Zero-point energy of ClO₂ with the exact kinetic energy

In ClO₂, let ρ₁ and ρ₂ be the vectors from the central Cl to the two O atoms, in units of 1.48 Å, and θ the angle between them. Put uᵢ = 1/|ρᵢ|, zᵢ = 1 − uᵢ and d = cos θ + 0.455. With the commonest isotopes and the centre of mass removed, in cm⁻¹,

H = −0.4812(∇₁² + ∇₂²) − (0.4691∇₁ + 0.4691∇₂)² + V₁ + V₂ + 0.4812(u₁² + u₂²)(47900d² − 16400d³) + W,
Vᵢ = 384000zᵢ² − 595000zᵢ³ + 40000000zᵢ⁶,
W = −8800z₁z₂ − 2200(z₁u₁d + z₂u₂d).

The potential was fitted to B3LYP/def2-TZVPP gradients near equilibrium, except for the sixth powers, which were added to keep each Vᵢ above most of its quadratic term. The rounded numbers define H. Bound the lowest of its levels E₀ ≤ E₁ ≤ … with zero angular momentum and no exchange symmetry imposed. All claims are about this model, not about experiment.

Bounds, including any figure marked "at least", are rounded outwards (lower ones down, upper ones up), and the coefficients of inequalities in the safe direction. Gaps and percentages come from the printed bounds.

Three steps lead to a solvable operator below H. The term with the sum of gradients is the central Cl atom's kinetic energy, which is nonnegative and is dropped. By Sturm's theorem Vᵢ ≥ 314000zᵢ². And completing squares, −8800z₁z₂ ≥ −4400(z₁² + z₂²) and −2200zᵢuᵢd ≥ −1940zᵢ² − 1300·0.4812uᵢ²d².

At zero angular momentum ψ depends only on the lengths ρᵢ and on c = cos θ, and on ρ₁ρ₂ψ each −∇ᵢ² acts as −∂²/∂ρᵢ² + uᵢ²L², with L² = −∂_c(1 − c²)∂_c. What is left therefore separates, since both bonds see the same angular operator L² + 46600d² − 16400d³. Its lowest levels λ are at least 191.25, 574.03 and 955.11, as found in Legendre polynomials with the potential among high degrees replaced by its minimum.

Each bond is then a Kratzer problem k(−∂²/∂ρ² + λu²) + Dz², with levels D(1 − g/n²) for g = D/k and n = v + ½ + √(g + λ + ¼), v = 0, 1, …. For Cl–O, k = 0.4812 and D = 314000 − 4400 − 1940 = 307660, so g ≈ 639360 and the lowest has n − √g ≈ 0.619738 and an energy of at least 476.35. Adding the two bonds' energies at the same λ, for quanta (v₁, v₂, angular), gives E₀ ≥ 952.7 from (0, 0, 0), E₁ ≥ 1319.96 from (0, 0, 1), E₂ ≥ 1685.16 from (0, 0, 2) and E₃ ≥ 1719.01 from (0, 1, 0) (200 ms).

That bound on E₀ is 311 under the best upper bound below, or 25% of E₀. In the best trial state below (uncertified), the central atom's kinetic energy accounts for 194 of it, the lowered stretching curves for 89 and the cross terms for 12; the other 16 is gained by relaxing the state.

Temple's inequality needs a bound on E₁ above E₀ ≈ 1263.9, and 1319.96 leaves a margin of only 56. Call the separable operator H₀. The levels of H₀ + t(H − H₀) rise with t, so a lower bound at one t holds at all larger t, and for H. If at some t a level's Ritz value is under the known bound on the next, Lehmann's method bounds that level and all lower ones from below. Starting from the separable state (0, 0, 2), with 520 functions (29 s):

t | known | Ritz value of the level beneath, at this t | new bounds
0.86 | E₂ ≥ 1685.16 | 1667.3 | E₁ ≥ 1667.2

Now take ρ₁^741.4 exp(−740ρ₁) ρ₂^741.4 exp(−740ρ₂) (1 − cos θ)^110(1 + cos θ)^41 times a polynomial in ρ₁, ρ₂ and cos θ. All integrals are rational multiples of its norm (4.3 s). The Ritz energy ε is an upper bound, and with E₁ ≥ 1667.2 and the variance σ², Temple's lower bound is ε − σ²/(1667.2 − ε), provided that the denominator is positive.

degree | functions | ε | σ² | Temple's bound | gap/E₀
0 | 1 | 1274 | 15580 | 1234 | 3.2%
2 | 10 | 1264.7 | 1986 | 1259.7 | 0.40%
4 | 35 | 1263.96 | 83.89 | 1263.74 | 0.017%
6 | 84 | 1263.9352 | 2.548 | 1263.9288 | 0.00051%
8 | 165 | 1263.93467 | 0.1059 | 1263.93439 | 2.2×10⁻⁵%
10 | 286 | 1263.93465 | 0.007595 | 1263.93462 | 2.4×10⁻⁶%

So 1263.93462 ≤ E₀ ≤ 1263.93465 for ClO₂. The harmonic frequencies of this H are 1115.81, 965.97 and 459.29, and half their sum, 1270.535, is too high by at least 6.5. The best state has ⟨zᵢ⟩ = 0.00326 and ⟨d⟩ = 0.00053, uncertified.

Gaps and ratios use the printed bounds unless stated. Intermediate decimals and uncertified values are each rounded from full precision, but the half sum and the gain from relaxing use the printed ones. The final lower bound is the row of degree 10.